Bounds from concavity in the spinless t–V model on the plaquette ladder at n = 1/2

Spinless fermions move on an infinite one-dimensional lattice with sites A, B, C and D in each cell. Each cell's bonds, with the far end's cell offset in brackets, are of three types:
  α (in plaquettes): A–B, C–D, with t = 1, V = 6
  β (in plaquettes): A–C, B–D, with t = 1, V = 6
  γ (between plaquettes): B–A(1), D–C(1), with t = 0.8, V = 4.8
Each site has three bonds.

  H = Σ_bonds [−t T_ij + V q_i q_j],

with T_ij = c†_i c_j + h.c. and q_i = n_i − ½. There are n = 1/2 fermions per site, or 2 per cell, and e is the ground-state energy per site. Let x = 0.8 be the hopping on the γ bonds. What do energy bounds at other values of x prove about w = ⟨∂H/∂x⟩ per site, in any ground state at x = 0.8?

Bounds on e and w are rounded outwards (lower ones down, upper ones up). Gaps come from the printed numbers.

Here w = −0.5⟨T_ij on γ bonds⟩, averaged over equivalent terms. The ground state at x = 0.8 is a trial state at any other x, so e(x) ≤ e(0.8) + (x − 0.8)w. A lower bound at a larger x therefore limits w from below, and one at a smaller x from above.

Lower bounds come from Anderson's argument. In a symmetry-averaged state equivalent terms have equal means, so one cell of H has the same mean as any cluster operator h with the same total coefficient for each type of term. That mean is at least the lowest level of h over all particle numbers. All sites are equivalent. The coefficients are optimized on the sites A0 B0 C0 D0 A1 C1, and then on A0 B0 C0 D0 A1 B1 C1 D1 A2 B2 C2 D2 A3, in 3 s a point. Sites are named by position, so B1 is site B of cell 1. Upper bounds are from matrix-product states of bond dimension up to 46. The gap between the two is given relative to the energy that the upper bound gains over uncorrelated sites, filled at random. These have energy 0.

At x = 0.8, with sites numbered from 1 as listed, the coefficients on six sites round to
  h = −2(T_12 + T_34)/2 − 0.54 T_13 − 1.07 T_24 − 0.39 T_56 − 1.6(T_25 + T_46)/2 + 12(q_1 q_2 + q_3 q_4)/2 − 1.35 q_1 q_3 + 18.04 q_2 q_4 − 4.69 q_5 q_6 + 9.6(q_2 q_5 + q_4 q_6)/2.
With 0, 1, 2, … fermions the lowest levels are about 8.40, −7.21, −8.948, −8.949, −8.948, −7.21, 8.40. The proved minimum gives e ≥ −8.9486/4 ≥ −2.2372.

At x = 1.6, the coefficients on six sites round to
  h = −2(T_12 + T_34)/2 − 0.34 T_13 − 1.23 T_24 − 0.43 T_56 − 3.2(T_25 + T_46)/2 + 12(q_1 q_2 + q_3 q_4)/2 − 5.16 q_1 q_3 + 17.05 q_2 q_4 + 0.11 q_5 q_6 + 9.6(q_2 q_5 + q_4 q_6)/2.
The levels are about 8.40, −7.03, −9.393, −9.395, −9.393, −7.03, 8.40. The proved minimum gives e ≥ −9.3950/4 ≥ −2.3488.

The table's other lower bounds, including all those on 13 sites, come from separate certificates that are not shown. Unless stated otherwise, what follows uses the better lower bound in each row.
x | lower bound, 6 sites | lower bound, 13 sites | upper bound | gap
0 | −2.1920 | −2.1905 | – | –
0.2 | −2.1949 | −2.1921 | – | –
0.4 | −2.2035 | −2.1968 | −2.1966 | 0.0091%
0.6 | −2.2177 | −2.2046 | – | –
0.8 | −2.2372 | −2.2157 | −2.2154 | 0.014%
1.2 | −2.2878 | −2.2475 | – | –
1.6 | −2.3488 | −2.2927 | −2.2915 | 0.052%
2.4 | −2.5065 | −2.4268 | – | –
3.2 | −2.7180 | −2.6302 | – | –

The chords from x = 0.8 are:
  to 0: w ≤ (−2.2154 + 2.1905)/0.8 ≤ −0.031
  to 0.2: w ≤ (−2.2154 + 2.1921)/0.6 ≤ −0.038
  to 0.4: w ≤ (−2.2154 + 2.1968)/0.4 ≤ −0.046
  to 0.6: w ≤ (−2.2154 + 2.2046)/0.2 ≤ −0.054
  to 1.2: w ≥ (−2.2475 + 2.2154)/0.4 ≥ −0.081
  to 1.6: w ≥ (−2.2927 + 2.2154)/0.8 ≥ −0.097
  to 2.4: w ≥ (−2.4268 + 2.2154)/1.6 ≥ −0.133
  to 3.2: w ≥ (−2.6302 + 2.2154)/2.4 ≥ −0.173
So −0.081 ≤ w ≤ −0.054, from x = 1.2 and 0.6. The trial state has −0.063 (uncertified). With six sites the range is −0.167 to −0.034.

At x = 0.4 the best chords go to 0.6 and 0.2: w ≥ (−2.2046 + 2.1966)/0.2 ≥ −0.040 and w ≤ (−2.1966 + 2.1921)/0.2 ≤ −0.022, against −0.031 in the trial state.
At x = 1.6 the best chords go to 2.4 and 1.2: w ≥ (−2.4268 + 2.2915)/0.8 ≥ −0.170 and w ≤ (−2.2915 + 2.2475)/0.4 ≤ −0.110, against −0.128 in the trial state.
Thus w falls by at least 0.07 from x = 0.4 to 1.6. Concavity also fills in the table: e(1) is at least the average of −2.2157 and −2.2475, so at least −2.2316, and at most −2.2154 + 0.2 × (−0.054) ≤ −2.2262.